Exactly solvable pieces for the SU(3) Heisenberg model on the simplex-decorated square-octagon lattice, J = (1, 1/3, 3/4, 1/2)

SU(3) spins, each with three colours, sit on the infinite square-octagon lattice with every site replaced by a fully connected group of sites, one for each of its bonds. Its 2D cell has twelve sites (A1 to A4, B1 to B8), and A4(0,−1) is A4 shifted by (0,−1) cells. Each cell's 18 bonds form four symmetry classes:
class 1, J₁ = 1: A1–B1, A1–B3, A2–B2, A2–B4, A3–B6, A3–B8, A4–B5, A4–B7 (making three-site paths)
class 2, J₂ = 1/3: B1–B3, B2–B4, B5–B7, B6–B8 (making dimers)
class 3, J₃ = 3/4: B1–B2, B3–B6, B4–B5, B7–B8 (making dimers)
class 4, J₄ = 1/2: A1–A4(0,−1), A2–A3(1,0) (making dimers)
H = Σ J Pᵢⱼ counts each bond once, and Pᵢⱼ swaps two sites' colours. Bound the ground-state energy per site, e.

Decimal bounds are rounded outwards (lower ones down, upper ones up). Gaps and percentages come from the printed numbers.

Let pₖ be the mean of ⟨P⟩ over class k. The classes have 2/3, 1/3, 1/3 and 1/6 bonds per site, so e = (2/3)p₁ + (1/9)p₂ + (1/4)p₃ + (1/12)p₄. An operator inequality on a small piece, averaged over its symmetry copies, constrains p₁, p₂, p₃ and p₄ in any state. Minimizing e under such constraints gives a lower bound. A piece's sites are numbered as listed. The sum C of all swaps within a set equals Σ (column − row) over the boxes of its Young diagram, which has at most three rows, and subsets' diagrams combine by the Littlewood–Richardson rule. Diagrams are given by row lengths, in the order of the C terms.

Single bonds allow −1 ≤ p₁, p₂, p₃, p₄ ≤ 1, so e ≥ −10/9, with the optimum p = (−1, −1, −1, −1).

Stars.
(a) On the three-arm star {A1, B1, B3, A4(0,−1)}, P₁₂+P₁₃+P₁₄ = C(1…4) − C(2…4) has minimum −2, at [2,1,1] [2,1] (C = −2, 0), and next −1, at [3,1] [3] (C = 2, 3). Its bonds 1–2, 1–3 (class 1) and 1–4 (class 4) give 2p₁ + p₄ ≥ −2, which the last optimum's −3 violates.
(b) The three-arm star {B1, A1, B2, B3} has the levels of (a). Its bonds 1–2 (class 1), 1–4 (class 2) and 1–3 (class 3) give p₁ + p₂ + p₃ ≥ −2, which the last optimum's −3 violates.
By p₁ ≥ −1, p₃ ≥ −1, (a) and (b), e = (7/18)p₁ + (5/36)p₃ + (1/12)(2p₁ + p₄) + (1/9)(p₁ + p₂ + p₃) ≥ −7/18 − 5/36 − 1/6 − 2/9 = −11/12, now at p = (−1, 0, −1, 0).

Simplices gain nothing, as p = (−1, 0, −1, 0) still satisfies the one inequality kept for these pieces: 2p₁ + p₂ ≥ −3, from equal weights on the triangle {A1, B1, B3}.

Pieces with weighted inner bonds.
(c) On the triangle {A1, B1, B3}, 2(P₁₂+P₁₃) − P₂₃ = 2C(1…3) − 3C(2,3) has minimum −3, at [1³] [1,1] (C = −3, −1) and [2,1] [2] (C = 0, 1), and next 3, for example at [2,1] [1,1] (C = 0, −1). Its bonds 1–2, 1–3 (class 1) and 2–3 (class 2), counted with their weights, give 4p₁ − p₂ ≥ −3, which the last optimum's −4 violates.
By p₃ ≥ −1, (a), (b) and (c), e = (11/180)p₃ + (1/12)(2p₁ + p₄) + (17/90)(p₁ + p₂ + p₃) + (7/90)(4p₁ − p₂) ≥ −11/180 − 1/6 − 17/45 − 7/30 = −151/180, now at p = (−4/5, −1/5, −1, −2/5).

Trial states give upper bounds.
A group of n sites, antisymmetrized in n colours, has P = −1 inside. Between groups of n and m sites with s colours in common, ⟨P⟩ = s/(nm).
Colour {A1, B3} with 1,2, {A2, B4} with 1,2, {A3, B6} with 1,3, {A4, B5} with 1,3, {B1, B2} with 1,3 and {B7, B8} with 1,2, and repeat in every cell. Then p₁ = (4 × (−1) + 4 × 1/4)/8 = −3/8, p₂ = 1/4, p₃ = (2 × (−1) + 2 × 1/4)/4 = −3/8 and p₄ = 1/4, so e ≤ −85/288 < −0.2951.
Colour {A1, B1, B3} with 1,2,3, {A2, B2, B4} with 1,2,3, {A3, B6, B8} with 1,2,3 and {A4, B5, B7} with 1,2,3, and repeat in every cell. Then p₁ = −1, p₂ = −1, p₃ = 1/3 and p₄ = 1/3, so e ≤ −2/3 < −0.6666.
Random colours have e = 10/27, and the second state gains 28/27 on that.

Each row keeps the pieces above it, except in the last column. Gaps run from the exact fractions above to the −2/3 of the second state, relative to that gain.
pieces added | inequalities kept for these pieces (the strongest for each left side) | e ≥ | gap | e ≥ from these and single bonds
single bonds | 8 | −1.1112 | 43% | −1.1112
stars | 7 | −0.9167 | 24% | −0.9167
simplices | 1 | −0.9167 | 24% | −1.1112
pieces with weighted inner bonds | 6 | −0.8389 | 17% | −1.1112
Of the inequalities kept in all rows together, ten aren't printed above, as no bound in the table needs them.

So −0.8389 ≤ e ≤ −0.6666. The second state leaves slack 4/3 in p₃ ≥ −1, 1/3 in (a), 1/3 in (b) and 0 in (c). Multiplied by 11/180, 1/12, 17/90 and 7/90, that is 47%, 16%, 37% and 0% of the gap of 31/180. With e ≤ −2/3, single bonds and the lettered inequalities force p₁ ≤ −0.400; p₂ ≤ 0.530; p₃ ≤ 0.445. Separable pairs have p₁ ≥ 0, so there are entangled bonds in class 1.

Varying J₄ alone needs no new inequality. The bound is then a broken line:
J₄ | optimal p | e ≥
0 to 5/3 | (−4/5, −1/5, −1, −2/5) | −29/36 − (1/15)J₄
5/3 to 2 | (−1/2, −1/2, −1, −1) | −23/36 − (1/6)J₄